Quantum free energy of a tilted double well at T = 1/3

With ħ and Boltzmann's constant 1, H = p²/2 + V on the whole line, and V = (1/2)x⁴ − 2x² + (1/2)x. Bound F = −T ln Z, where Z = tr e^(−H/T).

Bounds are rounded outwards (lower ones down, upper ones up), and the gaps between them come from the printed numbers, unless stated otherwise.

Take a Gaussian state centred at −19/15 with variances 1/5 in x and 5/4 in p. By Wick, ⟨x⁴⟩ ≈ 4.6196 and ⟨x²⟩ ≈ 1.80444, so ⟨H⟩ ≈ 0.6250 + 2.3098 − 3.6089 − 0.6333 ≈ −1.3074. The variances' product is (n + ½)² = 1/4, and that Bose occupation n gives the entropy S = (n + 1)ln(n + 1) − n ln n = 0. Any state has ⟨H⟩ − TS ≥ F (Gibbs–Bogoliubov), so F ≤ −1.3074.

Oscillator states |n⟩ of frequency 18/7 about −9/7 have ⟨H⟩ ≈ 0.11343n² + 2.5499n − 1.3077, whose lowest values are −1.308, 1.356, 4.246, 7.363, 10.707. By Peierls's inequality their Boltzmann factors sum to at most Z, so all those with n ≤ 39 together give F ≤ −1.3078.

From below, V = (2/9)x² + (1/2)x − 200/81 + P with P = (1/2)(x² − 20/9)² ≥ 0. Dropping P lowers every level, and leaves a harmonic well with floor −7129/2592 at −9/8 and ω² = 4/9. The floor plus T ln(2 sinh(ω/2T)), about −2.75039 + 0.28486, gives F ≥ −2.4656.

Golden–Thompson, tr e^(A+B) ≤ tr e^A e^B, puts F above its classical value: Z ≤ √(T/2π) ∫e^(−V/T). The first factor is 0.23033, and interval arithmetic puts the integral at most 1774, so F ≥ −2.0043. Keeping ω²(x + 5/4)²/2 with the kinetic energy, for ω = 3/4, Mehler's kernel gives Z ≤ √(ω/(2π sinh(ω/T))) ∫exp((κ(x + 5/4)² − V)/T) with κ = ω²/2 − Tω tanh(ω/2T) ≈ 0.07892. The first factor is 0.1595, and with κ unrounded the integral is at most 1919, so F ≥ −1.9080.

Jensen's inequality for paths about their centroid (Feynman–Hibbs) smears V with variance 1/(12T) = 1/4 into (1/2)x⁴ − (5/4)x² + (1/2)x − 13/32. The same formula then bounds Z from below, with an integral of at least 131.29, so F ≤ −1.1363. Binding paths to their centroid with frequency ω = 8/3 (Feynman–Kleinert) cuts the variance to v = (T/ω²)(u coth u − 1) ≈ 0.14075, where u = ω/2T, and adds T ln(sinh u/u) − ω²v/2 ≈ 0.1396. The potential is then about 0.5x⁴ − 1.578x² + 0.5x − 0.1122. Unrounded, it gives an integral of at least 232.94, so F ≤ −1.3275.

Another split, picked for its gap in a larger basis, is V = (4/3)x² + (1/2)x − 50/9 + P with P = (1/2)(x² − 10/3)². Now keep P, and let Π project on the harmonic well's lowest states. The levels of ΠHΠ bound F from above. Replacing P by the smaller PΠ(ΠPΠ)⁻¹ΠP (Bazley–Fox) bounds it from below, and changes only finitely many harmonic levels, so the rest sum exactly. Gaps are relative to the estimated mean energy above V's minimum, Δ ≈ 1.41.
states | F ≥ | F ≤ | gap/Δ | time
2 | −2.045 | −0.606 | 102% | <0.01 s
4 | −1.392 | −1.305 | 6.2% | <0.01 s
6 | −1.373 | −1.332 | 2.9% | <0.01 s
8 | −1.3657 | −1.3589 | 0.48% | <0.01 s
12 | −1.36371 | −1.36323 | 0.034% | <0.01 s
16 | −1.363627 | −1.363611 | 0.0011% | <0.01 s
24 | −1.3636231 | −1.3636229 | 1.4×10⁻⁵% | <0.01 s
With 8 states the first levels lie in [−1.355, −1.347], [−0.213, −0.204], [0.88, 0.92], [2.30, 2.36], [3.92, 4.38]. With the first split, 12 states would leave an unrounded gap of 2.9% of Δ.

These are the bounds on F over a range of temperatures, with each simple method's parameters chosen anew.
T | harmonic: F ≥ | classical: F ≥ | Mehler: F ≥ | 24 states | Gaussian: F ≤ | Peierls: F ≤ | Hibbs: F ≤ | Kleinert: F ≤
4/3 | −3.543 | −2.241 | −2.211 | [−2.058, −2.057] | −1.523 | −1.593 | −2.047 | −2.051
2/3 | −2.712 | −1.854 | −1.810 | [−1.485, −1.484] | −1.321 | −1.321 | −1.429 | −1.465
1/3 | −2.466 | −2.005 | −1.908 | [−1.364, −1.363] | −1.307 | −1.307 | −1.136 | −1.327
1/6 | −2.421 | −2.243 | −2.087 | [−1.353, −1.352] | −1.307 | −1.308 | −0.761 | −1.310
1/12 | −2.417 | −2.424 | −2.222 | [−1.353, −1.352] | −1.307 | −1.308 | −0.317 | −1.309